A ring of 23 squares around 1/3 of a flux quantum

· · · · A B
C D E F G H
I J ○ ○ K L
M N O P Q ·
R S T U V W

A flux f = 1/3 threads the hole ○, and the lettered unit squares are field-free, with Neumann walls. Bound the lowest eigenvalue λ₁ of the continuum magnetic Laplacian.

Bounds, including those on the difference between two levels, are rounded outwards (lower ones down, upper ones up). Gaps and that difference come from the printed bounds.

For an upper bound, let ψ have constant modulus, and let its phase change only across the strips from the hole to the outside: E and F of length 1; IJ, KL, OT and PU of length 2. They add like resistors, to Σ1/length = 4, so λ₁ ≤ (2π/3)²/(23×4) ≤ 0.0477.

From below, split ψ into its means on the squares and a remainder, which costs at least π². That gives 1/λ₁ ≤ 1/a + 1/π², where a is the lowest level of the squares' graph Laplacian, with the phase 2π/3 on NO and ST. Less 0.0233, that matrix has these Gaussian pivots:

square | neighbours | diagonal | pivot
A | B G | 1.9767 | 1.977
B | A H | 1.9767 | 1.471
C | D I | 1.9767 | 1.977
D | C E J | 2.9767 | 2.471
E | D F | 1.9767 | 1.572
F | E G | 1.9767 | 1.341
G | A F H K | 3.9767 | 2.551
H | B G L | 2.9767 | 1.589
I | C J M | 2.9767 | 2.323
J | D I N | 2.9767 | 1.678
K | G L Q | 2.9767 | 2.397
L | H K | 1.9767 | 0.595
M | I N R | 2.9767 | 2.349
N | J M O S | 3.9767 | 2.590
O | N P T | 2.9767 | 2.591
P | O Q U | 2.9767 | 2.591
Q | K P V | 2.9767 | 1.639
R | M S | 1.9767 | 1.398
S | N R T | 2.9767 | 1.381
T | O S U | 2.9767 | 1.360
U | P T V | 2.9767 | 1.319
V | Q U W | 2.9767 | 1.026
W | V | 0.9767 | 0.0016

All 23 are positive, so a > 0.0233 and λ₁ ≥ 0.0232. On Crouzeix–Raviart triangles of diameter h:

h | edges | Liu's bound | linear Ritz | gap/Ritz | time
1 | 153 | 0.0252 | 0.0308 | 18% | 20 ms
1/2 | 582 | 0.0266 | 0.0290 | 8.3% | 50 ms
1/4 | 2268 | 0.02732 | 0.02822 | 3.2% | 80 ms
1/8 | 8952 | 0.02758 | 0.02794 | 1.3% | 0.5 s

Given Liu's bound on a higher level, Lehmann–Goerisch with quartic elements encloses two.

f | graph bound | given | λ₁ | λ₂ | strips' bound
1/16 | 0.000859 | λ₃ ≥ 0.301 | 0.001023 to 0.001024 | 0.1795 to 0.1796 | π²/5888 ≤ 0.00168
1/8 | 0.00341 | λ₃ ≥ 0.31 | 0.004076 to 0.004077 | 0.1684 to 0.1685 | π²/1472 ≤ 0.00671
1/4 | 0.0133 | λ₃ ≥ 0.336 | 0.01601 to 0.01602 | 0.1364 to 0.1365 | π²/368 ≤ 0.0269
1/3 | 0.0232 | λ₃ ≥ 0.352 | 0.02775 to 0.02777 | 0.1137 to 0.1138 | π²/207 ≤ 0.0477
3/8 | 0.0289 | λ₃ ≥ 0.358 | 0.03440 to 0.03442 | 0.1029 to 0.1030 | 9π²/1472 ≤ 0.0604
7/16 | 0.0370 | λ₃ ≥ 0.364 | 0.04419 to 0.04420 | 0.08914 to 0.08915 | 49π²/5888 ≤ 0.0822
1/2 | 0.0414 | λ₃ ≥ 0.366 | 0.04933 to 0.04934 | 0.08262 to 0.08263 | π²/92 ≤ 0.108

At f = 1/2 they avoid crossing by 0.0332 to 0.0333, and the lower quartic state has these probabilities, in percent and uncertified:

  ·   ·   ·   · 2.2 2.6
3.4 2.2 0.4 0.4 2.1 2.8
4.3 3.9   ○   ○ 3.5 3.4
5.5 5.6 6.2 6.2 5.6   ·
6.2 6.4 6.6 6.7 6.7 7.1